Glauber dynamics of a lattice gas on the tetragonal lattice

Every site of the tetragonal lattice (each site has 4 in-plane bonds and 2 interlayer bonds) has a particle (●) or none (○). A configuration's weight has a factor 2 per in-plane bond with both ends occupied, 3 per interlayer bond with both ends occupied and 1/8 per particle. At rate 1 each site is redrawn given the rest. Bound the generator's least nonzero decay rate Δ, for all large periodic systems whose sides are multiples of 6 cells.

All bounds and ranges are rounded outwards (lower limits down, upper ones up).

Dobrushin's bound. A one-site difference between two coupled copies heals at rate 1. It spreads to a neighbour no faster than its influence, the total variation by which it changes that neighbour's law. So Δ ≥ 1 − Σ influence. Throughout, outside neighbours are treated as independent, even if shared or adjacent, which only adds cases. A site's law, as one neighbour (the partner) changes, with one row for each value of its odds:
other neighbours | odds ●:○ without the partner | P(●) if the partner is ●, ○ | influence
in-plane bond (largest only):
in-plane ●●●, interlayer ○○ | 1:1 | 2/3, 1/2 | 1/6
in-plane ●●○, interlayer ●○ | 3:2 | 3/4, 3/5 | 3/20
in-plane ●●○, interlayer ○○ | 1:2 | 1/2, 1/3 | 1/6
in-plane ●○○, interlayer ●● | 9:4 | 9/11, 9/13 | 18/143
in-plane ●○○, interlayer ●○ | 3:4 | 3/5, 3/7 | 6/35
in-plane ●○○, interlayer ○○ | 1:4 | 1/3, 1/5 | 2/15
in-plane ○○○, interlayer ●● | 9:8 | 9/13, 9/17 | 36/221
in-plane ○○○, interlayer ●○ | 3:8 | 3/7, 3/11 | 12/77
interlayer bond (largest only):
in-plane ●●●●, interlayer ○ | 2:1 | 6/7, 2/3 | 4/21
in-plane ●●●○, interlayer ○ | 1:1 | 3/4, 1/2 | 1/4
in-plane ●●○○, interlayer ● | 3:2 | 9/11, 3/5 | 12/55
in-plane ●●○○, interlayer ○ | 1:2 | 3/5, 1/3 | 4/15
in-plane ●○○○, interlayer ● | 3:4 | 9/13, 3/7 | 24/91
in-plane ●○○○, interlayer ○ | 1:4 | 3/7, 1/5 | 8/35
in-plane ○○○○, interlayer ● | 3:8 | 9/17, 3/11 | 48/187
in-plane ○○○○, interlayer ○ | 1:8 | 3/11, 1/9 | 16/99
Here 1 − (4·6/35 + 2·4/15) is about −0.22, so it fails.

Pairs. Minus the generator is a sum H of projectors hₓ = 1 − (conditional average over site x), which commute unless adjacent, so H² ≥ H + Σ{h,h′} over bonds. Also {h,h′} ≥ −c(h + h′), with c the two sites' maximal correlation given the rest. The largest distinct values:
bond | their odds without each other | joint weights | c²
in-plane | 3:4, 3:4 | [[9,6], [6,8]] | 36²/(15·14·15·14) = 36/1225
interlayer | 1:2, 1:2 | [[3,2], [2,4]] | 8²/(5·6·5·6) = 16/225
So the largest c on each bond equals the largest influence, and this gains nothing on Dobrushin.

Clusters. A semidefinite program shares the products in H² among the bonds and the connected sets of k sites, so that each set's Σb{h,h′} + Σah is ≥ 0 for every boundary. Then Δ ≥ 1 − Σa, summed over the sets that contain a site.
k | shapes | boundary cases | Δ ≥ (each a constant) | Δ ≥ (each a depends on the neighbours) | unknowns in the latter | seconds
2 | 2 | 133 | fails (≈ −0.22) | fails (≈ −0.074) | 44 | 0.07
3 | 3 | 2070 | fails (≈ −0.17) | fails (≈ −0.040) | 213 | 4

Upper bound. Δ ≤ ⟨H²⟩/⟨H⟩ for any test function. Take Σεₓuₓ, with u = 1, 0 on ●, ○ and ε of one sign. With dₓ = hₓuₓ, the ratio is 1 + 2Σ_bonds Re(ε*ε′)⟨dd′⟩/Σ_sites |ε|²⟨d²⟩. Each average lies between its extremes over all boundary conditions of a surrounding patch:
patch | ⟨d²⟩ | ⟨dd′⟩ in-plane | ⟨dd′⟩ interlayer | Δ ≤
12 sites (0.05 s) | 0.07 to 0.215 | −0.0325 to −0.0044 | −0.0519 to −0.0081 | 0.843
14 sites (0.08 s) | 0.071 to 0.211 | −0.0322 to −0.0044 | −0.0514 to −0.0082 | 0.839
20 sites (2 s) | 0.074 to 0.199 | −0.0302 to −0.0047 | −0.0482 to −0.0085 | 0.821
Per cell, the last is 1 + (−4·0.0047 − 2·0.0085)/(0.199). So Δ ≤ 0.821, and none of these lower bounds is positive.